Bounding an observable with 2-RDM conditions: 8 electrons in 6 orbitals of the cation [NH3+]C(=O)O with its C–O4–H8 angle at 180°

The cation CH₄NO₂⁺ (SMILES [NH3+]C(=O)O, with its heavy atoms numbered from the left), with its C–O4–H8 angle set to 180°. Its heavy atoms lie in the xy plane. Bond lengths in Å: C–O3 1.17; C–O4 1.29. We keep 8 electrons in 6 localized RHF/6-31G orbitals, and freeze the other 24. Filled in the mean field: 1 = σ(C–O4), 2 = p(O4), 3 = pz(O4), 4 = πz(C–O3). Empty: 5 = πz*(C–O3), 6 = σ*(C–O4).

H = Σ h_pq E_pq + ½ Σ (pq|rs)(E_pq E_rs − δ_qr E_ps), where E_pq = a_p†a_q + b_p†b_q, and a and b annihilate up and down electrons. Our bounds are for this finite model, defined by these rounded integrals, with h_pq = h_qp, (pq|rs) = (qp|rs) = (rs|pq) and all others zero. Repulsion integrals under 2 were replaced by their mean field. All energies are in millihartree.
h11 = −5378, h22 = −4609, h33 = −4558, h44 = −3151, h55 = −3187, h66 = −3868, h12 = −2, h16 = 525, h26 = 2, h34 = −129, h35 = 357, h45 = −335
(11|11) = 839, (11|22) = 651, (11|33) = 642, (11|44) = 347, (11|55) = 460, (11|66) = 742, (22|22) = 757, (22|33) = 661, (22|44) = 264, (22|55) = 354, (22|66) = 578, (33|33) = 709, (33|44) = 279, (33|55) = 376, (33|66) = 574, (44|44) = 597, (44|55) = 526, (44|66) = 404, (55|55) = 548, (55|66) = 505, (66|66) = 725
(12|12) = 64, (13|13) = 66, (14|14) = 8, (15|15) = 19, (16|16) = 178, (23|23) = 35, (25|25) = 4, (26|26) = 30, (34|34) = 11, (35|35) = 63, (36|36) = 29, (45|45) = 158, (46|46) = 14, (56|56) = 36
(11|16) = −93, (11|34) = 27, (11|35) = −57, (11|45) = 101, (22|12) = −4, (22|16) = −161, (22|26) = −7, (22|34) = 5, (22|35) = −114, (22|45) = 59, (33|16) = −145, (33|26) = −6, (33|34) = 5, (33|35) = −122, (33|45) = 63, (44|12) = 10, (44|16) = 64, (44|26) = 9, (44|34) = −14, (44|35) = 68, (44|45) = −92, (55|12) = 3, (55|16) = 61, (55|26) = 6, (55|34) = 10, (55|35) = 47, (55|45) = 10, (66|12) = 5, (66|16) = −35, (66|34) = 26, (66|35) = −27, (66|45) = 96
(12|26) = −33, (12|45) = −5, (13|14) = 12, (13|15) = 3, (13|23) = −2, (13|36) = −27, (13|46) = 13, (13|56) = 32, (14|15) = 11, (14|36) = 4, (14|46) = 10, (14|56) = 15, (15|36) = 16, (15|46) = 13, (15|56) = 19, (16|26) = 7, (16|34) = 15, (16|35) = 78, (16|45) = 24, (23|25) = −11, (26|35) = 4, (26|45) = −2, (34|35) = 6, (34|45) = 38, (35|45) = −7, (36|46) = 4, (46|56) = 19

We want two-sided bounds on A = S1·S6, the spin correlation of σ(C–O4) and σ*(C–O4), in the lowest singlet. Which conditions matter for it? The variational 2-RDM (two-electron reduced density matrix) lower bound, or bootstrap, is a semidefinite program. Its unknowns are the one- and two-body moments (expectation values), and it minimizes ⟨H⟩ under conditions that the true state meets. The moments that it finds, the minimizer, need not be those of any state. They can be taken real, and averaged over spin rotations and the changes of orbitals' signs that leave H unchanged. We start with the sum rules ⟨N⟩ = 8, ⟨E_pq N⟩ = 8⟨E_pq⟩ and ⟨S²⟩ = 0, and with ⟨O†O⟩ ≥ 0 for every O that removes two electrons (the P condition), adds two (Q) or moves one (G). To bound A, we minimize ⟨A⟩ or ⟨−A⟩ instead, with the ceiling ⟨H⟩ ≤ −21534.02, which is just above the energy of the trial state. At each step we try further conditions, going on to larger ones, up to a limit, if none gains much. We shortlist them by their results, and from that list keep the cheapest that narrows the range at least nine tenths as much as the best. Tables also give the gain in the energy bound.

For orbital 1, say, α1 = a1†a1, β1 = b1†b1, α1′ = 1 − α1, n1 = E11, m1 = 2 − n1, S1 is its spin, and z1, s1 and d1 project on zero, single and double occupation. A configuration lists the number of electrons in each orbital. We compare with a trial state, here the lowest singlet eigenvector, at −21534.030. Its main configurations, with their weights rounded down, are 222200 95.8%, 222020 2.6%, 121211 0.42%, 022202 0.37%, 220220 0.19%, 221120 0.12%. Numbers are computed in floating point unless they are called proved. Proved bounds are rounded outwards. Unproved energies and gains can be off by 1 in their last digit, as we round them so that they add up. Working uses the printed numbers, an expectation value given without working uses the unrounded moments, and a 0 may be a small number rounded.

The trial state has ⟨A⟩ = −0.00315. Adding λA to H, made Hermitian, would change its energy by λ⟨A⟩ − ½χλ² to second order, with χ = 0.00251 per hartree. So actual states with a small extra energy g can shift ⟨A⟩ by about √(2χg). P, Q and G bound the energy by −21535.192, which is g = 1.172 below the ceiling, and that suggests a range of ±0.00243. Diagonalizing H + λA for all λ shows that actual singlet states within that g shift it by −0.00286 and +0.00201 at most.

Step 1. The range is −0.00594 to −0.00065, a width of 0.00529. We always look at the end that is further from the trial state's value. Here that is the lower end, the minimizer of ⟨A⟩. We show a few of the moments, rounded, in units of 10⁻⁵. We mostly pick ones that differ a lot from the trial state's, or that A or a test below depends on.
moment | meaning | trial state | minimizer
d6 | σ*(C–O4) doubly occupied | 438 | 480
m1n6 | holes in σ(C–O4) times electrons in σ*(C–O4) | 2055 | 2475
m3n6 | holes in pz(O4) times electrons in σ*(C–O4) | 563 | 1037
n5n6 | electrons in πz*(C–O3) times electrons in σ*(C–O4) | 583 | 1380
S1·S6 | spin correlation of σ(C–O4) and σ*(C–O4) | −315 | −594
S3·S5 | spin correlation of pz(O4) and πz*(C–O3) | −361 | −697
E61E53 | electrons from σ(C–O4) to σ*(C–O4) and from pz(O4) to πz*(C–O3) | −12400 | −16596
Against the trial state, the minimizer changes the terms of H that move no electrons by +8.70. Among the others, it saves most on moving two electrons from σ(C–O4) and pz(O4) to πz*(C–O3) and σ*(C–O4) (−5.86).

To find the numbered tests, we scan thousands of simple inequalities at the minimizer, and pick a few that it breaks, favouring short ones with a large estimated gain.

Erdahl's T1 condition is ⟨O†O + OO†⟩ ≥ 0 for any sum O of products of three annihilators. The three-body terms cancel.
(1) This tests the amplitude for moving an electron from pz(O4) to πz(C–O3) with the T1 operators u = a1b3a6, v = a1a3b6 and w = b1a4a6, writing (u,v) for ⟨u†v + vu†⟩.
(u,u) = ⟨α1β3α6 + α1′β3′α6′⟩ = ⟨α6 + α1′β3′ − α1′α6 − β3′α6⟩ = 884 + 257 − 817 − 304 = 20
(v,v) = ⟨α1α3β6 + α1′α3′β6′⟩ = ⟨β6 + α1′α3′ − α1′β6 − α3′β6⟩ = 884 + 167 − 421 − 304 = 326
(w,w) = ⟨β1α4α6 + β1′α4′α6′⟩ = ⟨α6 + β1′α4′ − β1′α6 − α4′α6⟩ = 884 + 86 − 421 − 110 = 439
(u,v) = ⟨−a3†b6†b3a6⟩ = 90
(u,w) = ⟨−a4†b1†b3a1⟩ = −79
(v,w) = 0
For O = 5u − v + w, (O,O) = 25(20) + 326 + 439 − 10(90) + 10(−79) − 2(0) = −425, which is impossible. The trial state gives 829.

(2) W = 8 S1·S6 + 3 S5·S6 vanishes unless σ*(C–O4) has an unpaired electron. If only orbital 1 has one too, W ≥ −6, and if only 5 has, W ≥ −9/4. If both have, W is 11/4 in the quartet and −25/4 or ¾ in the doublets. So W ≥ −(25/4) s6.
⟨(25/4) s6 + 8 S1·S6 + 3 S5·S6⟩ = (25/4)(809) + 8(−594) + 3(−171) ≈ −209, which is impossible. The trial state gives 182.

(3) X = α1′ + α2′ + β5 − α6 takes integer values, so X(X − 1) ≥ 0.
⟨½X(X − 1)⟩ = ⟨α6 + α1′α2′ + α1′β5 − α1′α6 + α2′β5 − α2′α6 − β5α6⟩ = 884 + 6 + 326 − 817 + 11 − 31 − 402 = −23, which is impossible. The trial state gives 28.7.

T2 is like T1, but for products of a creator followed by two annihilators. Braces limit O to some orbitals. Three sets in braces give the orbitals for each of O's three factors. Doublet or quartet limits O to that spin. We can ask that a few orbitals have a positive reduced density matrix, with only the electron numbers and spins that the other orbitals can complete. Its higher moments are new unknowns, shared with any other condition on those orbitals. A triangle inequality says that the probabilities of an occupation pattern on three spin orbitals and of its opposite have a nonnegative sum. The Brillouin conditions are ⟨[H, E_pq]⟩ = 0, which holds in any eigenstate.
A condition's cost is its number of Lagrange multipliers: one for an equation or inequality, and r(r + 1)/2 for each spin block with r rows, which makes 2034 for P, Q and G.
To search for good orbitals for a type of condition, we estimate the gains of many choices for the end that we look at, solve with up to three of the most promising, and list the best for that end. Other candidates may just take the orbitals of a numbered test. In all we solve with 17 conditions, and list 10. From a long list like this one we also drop some at random, but never the best of all for that end.
condition | cost | energy gain | least ⟨A⟩ | greatest ⟨A⟩ | width
(3) alone | 1 | 0.043 | −0.00594 | −0.00070 | 0.00524
(1) alone | 1 | 0.004 | −0.00593 | −0.00065 | 0.00528
(2) alone | 1 | 0.000 | −0.00592 | −0.00065 | 0.00527
T1 on {1}{6}{3,4} | 13 | 0.017 | −0.00591 | −0.00068 | 0.00523
Brillouin conditions | 15 | 0.000 | −0.00594 | −0.00065 | 0.00529
T1 on {3,4,5} | 37 | 0.095 | −0.00590 | −0.00079 | 0.00511
density matrix of {1,5,6} | 91 | 0.145 | −0.00565 | −0.00084 | 0.00481
density matrices of {1,3,6}, {1,5,6} and {3,4,5} | 273 | 0.296 | −0.00550 | −0.00116 | 0.00434
quartet T2 on {1,4,5,6} | 300 | 0.230 | −0.00548 | −0.00092 | 0.00456
all triangle inequalities | 440 | 0.023 | −0.00594 | −0.00068 | 0.00526
The Brillouin conditions close 0% of the energy gap, and 0% of the range. We keep the density matrices of {1,3,6}, {1,5,6} and {3,4,5}.

Step 2. We look at the lower end, the minimizer of ⟨A⟩.
moment | meaning | trial state | minimizer
d6 | σ*(C–O4) doubly occupied | 438 | 474
z2 | p(O4) empty | 21 | 28
S1·S6 | spin correlation of σ(C–O4) and σ*(C–O4) | −315 | −550
S3·S5 | spin correlation of pz(O4) and πz*(C–O3) | −361 | −614
E61E53 | electrons from σ(C–O4) to σ*(C–O4) and from pz(O4) to πz*(C–O3) | −12400 | −16178

(4) This tests the amplitude for moving two electrons from σ(C–O4) and πz*(C–O3) to πz(C–O3) and σ*(C–O4) with the T2 operators u = b6†a1a6, v = b5†a3a6 and w = b5†a4a6.
(u,u) = ⟨α1α6β6′ + α1′α6′β6⟩ = ⟨α6 − α1′α6 + α1′β6 − α6β6⟩ = 858 − 791 + 424 − 474 = 17
(v,v) = ⟨α3β5′α6 + α3′β5α6′⟩ = ⟨α6 + α3′β5 − α3′α6 − β5α6⟩ = 858 + 344 − 199 − 298 = 705
(w,w) = ⟨α4β5′α6 + α4′β5α6′⟩ = ⟨α6 + α4′β5 − α4′α6 − β5α6⟩ = 858 + 2745 − 54 − 298 = 3251
(u,v) = ⟨−a3†b6†b5a1⟩ = 38
(u,w) = ⟨−a4†b6†b5a1⟩ = 314
(v,w) = ⟨−a4†a3β5 + a4†a3α6⟩ = −542 + (−17) = −559
For O = 10u − v − w, (O,O) = 100(17) + 705 + 3251 − 20(38) − 20(314) + 2(−559) = −2502, which is impossible. The trial state gives 1312.

(5) The spin of p(O4) can't pair fully with πz*(C–O3) and σ*(C–O4) at once. They have spin j ≤ 1, and its product with a spin ½ is at least −(j + 1)/2. So S2·(S5 + S6) ≥ −s2.
⟨s2 + S2·S5 + S2·S6⟩ = 13 + (−10) + (−9) = −6, which is impossible. The trial state gives 4.

T2′ extends T2 by letting each of its two squares add its own single annihilators, on any of the same orbitals, to O.
We solve with 18 conditions, and list 9.
condition | cost | energy gain | least ⟨A⟩ | greatest ⟨A⟩ | width
(4) with any coefficients | 6 | 0.073 | −0.00539 | −0.00128 | 0.00411
Brillouin conditions | 15 | 0.001 | −0.00549 | −0.00117 | 0.00432
(5) for every choice of orbitals | 60 | 0.004 | −0.00549 | −0.00116 | 0.00433
density matrix of {1,2,5} | 91 | 0.013 | −0.00546 | −0.00117 | 0.00429
density matrix of {1,4,5,6} | 507 | 0.481 | −0.00467 | −0.00184 | 0.00283
T1 on {3,4}{1,4,5,6}{3,4,5,6} | 510 | 0.163 | −0.00521 | −0.00138 | 0.00383
T2′ on {2,3,4} | 606 | 0.005 | −0.00549 | −0.00116 | 0.00433
T2 on {3,4,5}†{1,6}{3,4,5} | 837 | 0.398 | −0.00498 | −0.00173 | 0.00325
T1 on {1,3,4,5,6} | 875 | 0.269 | −0.00509 | −0.00154 | 0.00355
We keep the density matrix of {1,4,5,6}.

Step 3. We look at the lower end, the minimizer of ⟨A⟩. The unit is now 10⁻⁴.
moment | meaning | trial state | minimizer
m3 | holes in pz(O4) | 112 | 142
S1·S6 | spin correlation of σ(C–O4) and σ*(C–O4) | −31 | −47
S3·S5 | spin correlation of pz(O4) and πz*(C–O3) | −36 | −52
E61 | an electron from σ(C–O4) to σ*(C–O4) | 9 | 2
E61E53 | electrons from σ(C–O4) to σ*(C–O4) and from pz(O4) to πz*(C–O3) | −1240 | −1498

The stability condition is ⟨[O†, [H, O]]⟩ ≥ 0 for every combination O of the E_pq, which keeps N and S and so can't lower the energy.
We solve with 12 conditions, and list 8.
condition | cost | energy gain | least ⟨A⟩ | greatest ⟨A⟩ | width
Brillouin conditions | 15 | 0.001 | −0.00467 | −0.00185 | 0.00282
density matrix of {1,3,4,5} | 507 | 0.112 | −0.00450 | −0.00208 | 0.00242
stability condition | 666 | 0.000 | −0.00467 | −0.00184 | 0.00283
quartet T2 on {3,4,5,6}†{1,4,5,6}{3,4,5,6} | 820 | 0.164 | −0.00440 | −0.00216 | 0.00224
T1 on {1,3,4,5,6} | 875 | 0.074 | −0.00455 | −0.00197 | 0.00258
density matrices of {1,3,4,5} and {1,3,4,6} | 1014 | 0.152 | −0.00442 | −0.00216 | 0.00226
T2′ on {3,4,5}†{1,6}{3,4,5} | 1252 | 0.153 | −0.00443 | −0.00213 | 0.00230
quartet T2 on {1,3,4,5,6} | 1275 | 0.196 | −0.00429 | −0.00225 | 0.00204
We keep quartet T2 on {1,3,4,5,6}.

Step 4. We look at the lower end, the minimizer of ⟨A⟩. The unit is now 10⁻⁵.
moment | meaning | trial state | minimizer
m3 | holes in pz(O4) | 1123 | 1318
S1·S6 | spin correlation of σ(C–O4) and σ*(C–O4) | −315 | −429
S3·S5 | spin correlation of pz(O4) and πz*(C–O3) | −361 | −481
E61 | an electron from σ(C–O4) to σ*(C–O4) | 89 | 56
E61E53 | electrons from σ(C–O4) to σ*(C–O4) and from pz(O4) to πz*(C–O3) | −12400 | −14429

We solve with 17 conditions, and list 8.
condition | cost | energy gain | least ⟨A⟩ | greatest ⟨A⟩ | width
Brillouin conditions | 15 | 0.001 | −0.00429 | −0.00226 | 0.00203
quartet T2 on {1,2,3,4} | 300 | 0.000 | −0.00429 | −0.00225 | 0.00204
density matrix of {1,2,4,5} | 507 | 0.012 | −0.00426 | −0.00228 | 0.00198
T1 on {1,2,3,4,6} | 875 | 0.000 | −0.00429 | −0.00225 | 0.00204
quartet T2 on {1,2,4,5,6} | 1275 | 0.012 | −0.00426 | −0.00227 | 0.00199
all of T1 | 2695 | 0.016 | −0.00424 | −0.00229 | 0.00195
quartet T2 on {1,3,4,5,6}†{1,3,4,5,6}{2,3,4,5,6} | 2850 | 0.029 | −0.00421 | −0.00232 | 0.00189
T2′ on {1,2,6}†{1,2,3,5,6}{2,3,4,5,6} | 7590 | 0.017 | −0.00424 | −0.00229 | 0.00195
We keep quartet T2 on {1,3,4,5,6}†{1,3,4,5,6}{2,3,4,5,6}.

For comparison, we add whole conditions to P, Q and G in place of ours.
condition | cost | energy gap | width | width with the Brillouin conditions too
all of T1 | 2695 | 0.570 | 0.00341 | 0.00341
all of T2′ | 30201 | 0.018 | 0.00076 | 0.00076

For the conditions that we kept, the Lagrange multipliers write A and −A as constants plus terms with nonnegative expectation values (sum-of-squares certificates, too long to print). Rounding them and the trial state, checking in exact arithmetic and rounding the result outwards proves −0.00421 ≤ ⟨A⟩ ≤ −0.00232.